Diffusion coefficient of an exclusion process with neighbour-dependent hopping

Each site of an infinite chain is empty (0) or holds a particle (1). Strings of adjacent sites change at these rates:
0100 ⇌ 0010: 10 both ways
0101 ⇌ 0011: 1 both ways
1100 ⇌ 1010: 10 both ways
1101 ⇌ 1011: 2 both ways
In equilibrium the sites are independent, and 0, 1 have probabilities 1/2, 1/2. Particles are conserved, so there is no gap: if nothing else is conserved, hydrodynamics predicts that a wave of small wave number k relaxes at the rate Dk². Bound the Green–Kubo coefficient D.

Bounds are rounded outwards (lower ones down, upper ones up). Percentages come from the printed bounds, and the one after “at least” is rounded down.

The density is 1/2, and the particle number's variance per site is χ = 1/4. By the Varadhan–Spohn formula, Dχ is the infimum of ΣPc(d + δG)². The sum is over the forward moves, of probability P, rate c and particle displacement d, and δG is the change in any weighted count G of local patterns. G = 0 gives Dχ ≤ (1/16)(10) + (1/16) + (1/16)(10) + (1/16)(2) = 23/16, so D ≤ 23/4.

Upper bounds. Let N count a pattern, with * for any site. Scaling one count optimally removes b²/A, where b = ΣPc·d·δG and A = ΣPc·δG². For G = N(11), the flux Pc splits by (d, δG) as (1, −1): 5/8, (1, 0): 3/4, (1, 1): 1/16. The best distinct gains from a pattern of up to 4 sites that contains no 0, alone or less its mirror image:
G | b | A | D ≤
N(11) | −9/16 | 11/16 | 3.910
N(1*1) | 9/16 | 45/32 | 4.850
N(111) | −9/32 | 13/32 | 4.972
N(11*1) | −1/64 | 13/32 | 5.748
N(1111) | −9/64 | 7/32 | 5.389
N(1*11) − N(11*1) | 1/32 | 115/128 | 5.746
Together, N(11) and N(1*11) − N(11*1) have A = [[88,36], [36,115]]/128 and b = (−9/16, 1/32). The weights −A⁻¹b = (0.955, −0.334) remove b·A⁻¹b, and give D ≤ 3.561.

Lower bounds. Take other reversible rates a, of either sign, on the same moves, such that forward minus backward rates in a window equal h(window less its last site) − h(window less its first). Then ΣPa·δG = 0 for every G, and Cauchy–Schwarz gives Dχ ≥ (ΣPad)²/Σ(Pa²/c).
With each rule padded to 4 sites, take a = 5 for 0100→0010, 3 for 0101→0011, 3 for 1100→1010, 1 for 1101→1011. Then h = 5[*1*] − 2[*11] + 2[1*1] − 2[11*], where brackets test a pattern. So Dχ ≥ (3/4)²/(129/160), and D ≥ 120/43.
With each rule padded to 6 sites, take a = 18 for 001000→000100, 15 for 001001→000101, 15 for 101000→100100, 12 for 101001→100101, 7 for 001010→000110, 9 for 001011→000111, 4 for 101010→100110, 6 for 101011→100111, 7 for 011000→010100, 4 for 011001→010101, 9 for 111000→110100, 6 for 111001→110101, 1 for 011010→010110, 3 for 011011→010111, 3 for 111010→110110, 5 for 111011→110111. Then h = 18[**1**] − 3[**1*1] − 11[**11*] + 5[**111] + 3[*1**1] + 8[*1*1*] − 5[*1*11] − 11[*11**] + 5[*111*] + 3[1**1*] − 3[1*1**] − 5[11*1*] + 5[111**]. So Dχ ≥ (31/16)²/(157/32), and D ≥ 961/314.

Optimizing over all patterns, or all such rates, within a window:
sites | independent choices of a | D ≥ | D ≤ | seconds
2 | – | – | 3.910 | <0.01
3 | – | – | 3.910 | <0.01
4 | 2 | 2.790 | 3.518 | <0.01
5 | – | – | 3.462 | 0.01
6 | 4 | 3.0609 | 3.404 | 0.03
7 | – | – | 3.387 | 0.1
8 | 10 | 3.263 | 3.376 | 0.6
10 | 32 | 3.314 | – | 1

So 3.314 ≤ D ≤ 3.376, a width of 1.8% of the upper bound. The uncorrelated estimate G = 0 is too high by at least 70%. With the same rates at other densities (a on 8 sites, G on 7):
density | bound from G = 0 | D ≥ | D ≤
1/10 | 9.110 | 8.354 | 8.374
1/4 | 7.813 | 6.009 | 6.111
3/4 | 3.813 | 2.165 | 2.189
9/10 | 2.710 | 1.997 | 1.999